From D towards DQG, one inequality at a time: PO₂, (5e, 4o)

The model geometry is C2v, with these bond lengths in Å: each P–O 1.48. Angle: O1–P–O2 134°. H is the Coulomb Hamiltonian of 5 electrons in the 4 natural orbitals of a ²A₁ CASSCF/def2-SVP solution, with 13 inner orbitals (7 a₁, 1 b₁, 5 b₂) kept full. This finite model is defined by its integrals in double precision, and its lower bounds say nothing about the continuum.

Orbitals (C2v labels; main atomic weights):
1 (b₁): π(P–O); O 2p 63%, P 3p 36%
2 (a₂): nonbonding π; O 2p 97%
3 (a₁): σ*(P–O); P 3s 32%, O 2p 32%, P 3p 29%
4 (b₁): π*(P–O); P 3p 62%, O 2p 35%

The determinant Φ with occupations |2210⟩ and unpaired spins up lies at −490.1810 hartree. E is H's lowest doublet eigenvalue, in millihartree (mEh) from there, and −E will be called the correlation energy. Starting from the D lower bound, how much does each short violated inequality of type Q or G buy?

Energy bounds are rounded outwards (lower ones down, upper ones up). The gaps and percentages that follow come from the printed numbers, and are rounded up where marked ≤.

⟨H⟩ is linear in the one- and two-electron density matrices (the moments), so its minimum under conditions that every state obeys is a lower bound, here certified in interval arithmetic. The minimizing moments are called the optimum. With annihilators a, occupations n = a†a and their total N, ⟨B†B⟩ ≥ 0 for any linear combination B of monomials aa (D), a†a† (Q) or a†a (G). With S_z = S = 1/2, the sum rules are ⟨X(N↑ − 3)⟩ = ⟨X(N↓ − 2)⟩ = ⟨XS₊⟩ = 0 for X = 1 or a†a.

Full CI (5 ²A₁ functions) gives a state Ψ with the leading weights |2210⟩ 0.978, |2012⟩ 0.015, |0212⟩ 0.0053, |1211⟩ 0.0014 and occupations 1.988, 1.970, 1.000, 0.042. Ψ proves E ≤ −22.7375 and is numerically exact, so a lower bound's gap to that is its own slack. D gives E ≥ −1658.5, a gap of 7194% of the correlation energy, and DQG gives E ≥ −22.7376 (≤ 0.00044%, in 0.05 s). Each step below finds a few monomials that expose a violation in the last optimum, imposes the condition on all their combinations (a small block of its matrix), and minimizes again. Progress is given as a share of the way from D to DQG. Moments are uncertified, and those of the D optimum include the occupations 2.202, 2.500, 0.000, 0.298.

Step 1. The optimum violates G on orbitals 1 [π(P–O)] and 2 [nonbonding π]. Take B₁ = a†₁↑a₂↓ and B₂ = a†₂↑a₁↓.
rounded mean of | Ψ | D
B₁†B₁ = (1−n₁↑)n₂↓ = n₂↓ − n₁↑n₂↓ | 0.005 | 0.123
B₂†B₂ = n₁↓(1−n₂↑) = n₁↓ − n₁↓n₂↑ | 0.015 | 0.000
B₁†B₂ = a†₂↓a₁↑a†₂↑a₁↓ = −a†₂↑a†₂↓a₁↓a₁↑ | −0.009 | 1.761
For B = B₁ − B₂, the last column gives ⟨B†B⟩ = 0.123 + 0.000 − 2×1.761 = −3.399, against 0.038 in Ψ. Then E ≥ −1004.7, up by 653.8, and 40% of the way.

Step 2. The optimum violates G on orbitals 1 [π(P–O)] and 2 [nonbonding π]. For B = a†₂↑a₁↑, B†B = n₁↑(1−n₂↑) = n₁↑ − n₁↑n₂↑ has the mean 0.015 in Ψ, but −1.024 in that optimum. Then E ≥ −844.2, up by 160.5, and 50% of the way.

Step 3. The optimum violates G on orbitals 1 [π(P–O)], 2 [nonbonding π] and 4 [π*(P–O)]. Take B₁ = a†₁↑a₂↑ and B₂ = a†₄↑a₂↑.
rounded mean of | Ψ | after step 2
B₁†B₁ = (1−n₁↑)n₂↑ = n₂↑ − n₁↑n₂↑ | 0.005 | 0.179
B₂†B₂ = n₂↑(1−n₄↑) = n₂↑ − n₂↑n₄↑ | 0.979 | −0.179
B₁†B₂ = −n₂↑a†₄↑a₁↑ | −0.016 | 1.043
The last column's −0.179 for B₂ is already impossible, and the cross term makes it worse. For B = B₁ − B₂, ⟨B†B⟩ = 0.179 − 0.179 − 2×1.043 = −2.086, against 1.016 in Ψ. Then E ≥ −748.0, up by 96.2, and 56% of the way.

Step 4. The optimum violates G on orbital 2 [nonbonding π]. For B = a†₂↑a₂↓, B†B = (1−n₂↑)n₂↓ = n₂↓ − n₂↑n₂↓ has the rounded mean 0.000 in Ψ, but −0.718 in that optimum. Then E ≥ −619.3, up by 128.7, and 64% of the way.

Step 5. The optimum violates Q on orbitals 1 [π(P–O)] and 2 [nonbonding π]. For B = a†₁↑a†₂↓, B†B = (1−n₁↑)(1−n₂↓) = 1 − n₁↑ − n₂↓ + n₁↑n₂↓ has the rounded mean 0.000 in Ψ, but −0.598 in that optimum. Then E ≥ −511.9, up by 107.4, and 70% of the way.

Step 6. The optimum violates G on orbitals 2 [nonbonding π] and 3 [σ*(P–O)]. For B = a†₂↑a₃↓, B†B = (1−n₂↑)n₃↓ = n₃↓ − n₂↑n₃↓ has the rounded mean 0.000 in Ψ, but −0.882 in that optimum. Then E ≥ −424.1, up by 87.8, and 75% of the way.

Step 7. The optimum violates Q on orbitals 1 [π(P–O)], 2 [nonbonding π] and 4 [π*(P–O)]. Take B₁ = a†₁↓a†₄↑ and B₂ = a†₂↑a†₂↓.
rounded mean of | Ψ | after step 6
B₁†B₁ = (1−n₁↓)(1−n₄↑) = 1 − n₁↓ − n₄↑ + n₁↓n₄↑ | 0.000 | 0.241
B₂†B₂ = (1−n₂↑)(1−n₂↓) = 1 − n₂↑ − n₂↓ + n₂↑n₂↓ | 0.015 | 0.055
B₁†B₂ = a₄↑a₁↓a†₂↑a†₂↓ = a†₂↑a†₂↓a₄↑a₁↓ | 0.002 | −0.589
For B = B₁ + B₂, the last column gives ⟨B†B⟩ = 0.241 + 0.055 − 2×0.589 = −0.882, against 0.019 in Ψ. Then E ≥ −374.2, up by 49.9, and 79% of the way.

Step 8. The optimum violates G on orbitals 1 [π(P–O)], 2 [nonbonding π] and 4 [π*(P–O)]. Take B₁ = a†₁↑a₂↓ and B₂ = a†₂↑a₄↓.
rounded mean of | Ψ | after step 7
B₁†B₁ = (1−n₁↑)n₂↓ = n₂↓ − n₁↑n₂↓ | 0.005 | 0.118
B₂†B₂ = (1−n₂↑)n₄↓ = n₄↓ − n₂↑n₄↓ | 0.015 | 0.044
B₁†B₂ = a†₂↓a₁↑a†₂↑a₄↓ = −a†₂↑a†₂↓a₄↓a₁↑ | −0.002 | −0.632
In the last column the cross term's size exceeds the Cauchy–Schwarz limit √(0.118×0.044) = 0.072. For B = B₁ + B₂, ⟨B†B⟩ = 0.118 + 0.044 − 2×0.632 = −1.102, against 0.016 in Ψ. Then E ≥ −301.0, up by 73.2, and 83% of the way.

Step 9. The optimum violates Q on orbital 3 [σ*(P–O)]. For B = a†₃↑a†₃↓, B†B = (1−n₃↑)(1−n₃↓) = 1 − n₃↑ − n₃↓ + n₃↑n₃↓ has the rounded mean 0.000 in Ψ, but −0.360 in that optimum. Then E ≥ −281.0, up by 20.0, and 84% of the way.

Step 10. The optimum violates Q on orbitals 1 [π(P–O)], 2 [nonbonding π] and 4 [π*(P–O)]. Take B₁ = a†₁↓a†₂↑ and B₂ = a†₂↓a†₄↑.
rounded mean of | Ψ | after step 9
B₁†B₁ = (1−n₁↓)(1−n₂↑) = 1 − n₁↓ − n₂↑ + n₁↓n₂↑ | 0.000 | −0.009
B₂†B₂ = (1−n₂↓)(1−n₄↑) = 1 − n₂↓ − n₄↑ + n₂↓n₄↑ | 0.000 | −0.047
B₁†B₂ = a₂↑a₁↓a†₂↓a†₄↑ = a†₂↓a†₄↑a₂↑a₁↓ | 0.000 | 0.289
The last column's −0.047 for B₂ is already impossible, and the cross term makes it worse. For B = B₁ − B₂, ⟨B†B⟩ = −0.009 − 0.047 − 2×0.289 = −0.634, against 0.000 in Ψ. Then E ≥ −241.9, up by 39.1, and 87% of the way.

Some later steps, taken in the same way:
step | type | the block's lowest eigenvalue | E ≥ | of the way | gap over −E
15 | Q | −0.31 | −137.2 | 93% | 503%
20 | Q | −0.14 | −80.5 | 96% | 254%
30 | G | −0.044 | −43.7 | 99% | 92%
40 | Q | −0.0055 | −24.7 | 99.9% | 8.6%

At step 10, withdrawing the block of step 1, 2, 3, 4, 5, 6, 7, 8, 9 or 10 would cost 221.6, under 0.1, 58.3, 105.0, 212.3, 30.1, 73.1, 90.5, 35.1 or 39.1 mEh. After step 40, the whole matrices still have an eigenvalue of −0.0056 in Q and −0.0068 in G.